Boundary terms in a cluster bound for the Hubbard model on the square lattice with diagonal bonds at n = 5/3

Spin-½ electrons move on an infinite two-dimensional lattice. The bond vectors, in the lattice basis, are of two types:
  α (sides): (1,0), (0,1), with t = 1
  β (diagonals): (1,1), (1,−1), with t = −0.5
Each site has eight bonds.

  H = −Σ_bonds t T_ij + Σ_sites U d_i,

with T_ij = Σ_σ (c†_iσ c_jσ + h.c.), n_i = n_i↑ + n_i↓ and d_i = n_i↑ n_i↓. Here U = 4. There are n = 5/3 electrons per site, and e is the ground-state energy per site.

Take the cluster 00 01 02 10 11 12, with sites numbered 1 to 6 in that order. Sites are named by position, so 10 is the site at (1,0). Which equalities between the means of equivalent operators raise its lower bound on e most, starting from equal weights?

Bounds are rounded outwards (lower ones down, upper ones up). Gaps and percentages come from the printed numbers.

Averaging a ground state over the lattice's symmetries keeps its energy and gives equivalent terms equal means. So if a cluster operator h has the same total coefficient, for each type of term, as one cell of H − μ Σ n_i, then e − (5/3)μ = ⟨h⟩, which is at least the lowest level λ of h over all sectors of particle number and Sᶻ. Each bound has its own best μ, and a cluster's means refer to a mixture of the lowest states of h with the right density. The cluster has the bonds α 12 14 23 25 36 45 56, β 15 24 26 35. Equal weights give
  h = −(2/7)(T_12 + T_14 + T_23 + T_25 + T_36 + T_45 + T_56) + 0.25(T_15 + T_24 + T_26 + T_35) + (2/3)(d_1 + d_2 + d_3 + d_4 + d_5 + d_6) − μ[(1/6)(n_1 + n_2 + n_3 + n_4 + n_5 + n_6)],
and e ≥ 0.6814 at μ ≈ 8.33. The largest sector has 400 states. Some of the means that should agree are (uncertified)
  d_1 0.749, d_2 0.564;
  T_12 0.700, T_14 0.521, T_25 0.942;
  n_1 1.738, n_2 1.523.

Upper bounds come from trial states. Uncorrelated sites, filled at random so as to minimize just the on-site terms, have energy 8/3. A Hartree–Fock state with no appreciable local spins and about equal densities on all sites gives e ≤ 1.3909. Separate strips holding 3/4 of the bonds, in matrix-product states of bond dimension 50, give e ≤ 1.5666. A gap is the distance from a lower bound to 1.3909, relative to the energy 8/3 − 1.3909 ≈ 1.2758 gained over the uncorrelated sites.

If operators F and G are equivalent in the lattice, a multiple of F − G may be added to h, and the best one forces ⟨F⟩ = ⟨G⟩. Below, operators are averaged over the permutations generated by (1 3)(4 6) and (1 4)(2 5)(3 6). For the five types of operator whose means disagree most, among simple ones on up to three orbitals, imposing just the most violated relation gives
  n_1 T_25 − n_2 T_14, with mean 0.844: e ≥ 0.7529;
  n_1 n_4 − n_2 n_5, with mean 0.763: e ≥ 0.7511;
  n_1 n_2 n_4 − n_1 n_2 n_5, with mean 0.665: e ≥ 0.7465;
  n_1 d_4 − n_2 d_5, with mean 0.487: e ≥ 0.7462;
  d_1 T_25 − d_2 T_14, with mean 0.422: e ≥ 0.7529.
Each step below makes such trials and keeps the best, reoptimizing all coefficients. An arrow is a translation, and ~ another symmetry.
step | F | G | their sites | ⟨F⟩, ⟨G⟩ before | both after | lower bound | its rise as a share of the starting gap
1 | n_1 T_25 | n_2 T_14 | 00 01 11 ~ 01 00 10 | 1.752, 0.908 | 1.205 | 0.7529 | 10%
2 | n_1 n_2 n_5 | n_1 n_2 n_4 | 00 01 11 ~ 00 01 10 | 4.354, 4.331 | 4.355 | 0.7560 | 0.4%
3 | n_2 d_1 | n_2 d_5 | 01 00 ~ 01 11 | 1.096, 1.090 | 1.095 | 0.7561 | 0.01%

Steps 1, 2 and 3 bring in operators that h did not contain. Rounded to three decimals, the final certificate, at μ = 8.333, adds to h
  0.388(n_1 T_25 − n_2 T_14) + 0.279(n_1 n_2 n_5 − n_1 n_2 n_4) + 0.051(n_2 d_1 − n_2 d_5).
With 0, 1, 2, … electrons the lowest levels are about 0.00, −1.86, −3.67, −5.47, −7.32, −8.92, −10.55, −11.66, −12.36, −12.83, −13.132, −12.95, −12.67. The proved minimum gives e ≥ −13.1322 + 8.333 × 5/3 ≥ 0.7561.

Optimizing the weights of H's terms imposes 4 relations and gives 0.7561. Whole families, with S_i the spin at i, P_ij = c†_i↑ c†_i↓ c_j↓ c_j↑ + h.c., X_ij = Σ_σ (c†_iσ c_jσ + h.c.) n_i,−σ, Y_ij = Σ_σ (c†_iσ c_jσ + h.c.)(n_i,−σ − n_j,−σ)², S_ij = ½ c†_i σ c_j + h.c. (σ being the Pauli matrices) and R_kij = c†_k↑ c†_k↓ (c_i↓ c_j↑ + c_j↓ c_i↑) + h.c., add next to nothing to that. The trials were of n_i n_j, S_i·S_j, P_ij, X_ij, Y_ij, n_i d_j, d_i d_j, n_k T_ij, S_k·S_ij, R_kij, d_k T_ij, n_k n_i n_j, n_k S_i·S_j and d_k S_i·S_j, alone and in combination.

The gap 0.6348 of the best bound splits among the terms of H by the difference of their uncertified means:
term | coefficient per site | mean in the bound | in the best trial state | part of the gap
d_i | 4 | 0.68456 | 0.69444 | 0.040
T_ij on α bonds | −2 | 0.66086 | 0.50647 | 0.309
T_ij on β bonds | 1 | −0.66035 | −0.37402 | 0.286

Result: 0.7561 ≤ e ≤ 1.3909, a gap of 50%. The lower bound comes from step 3, as worked above.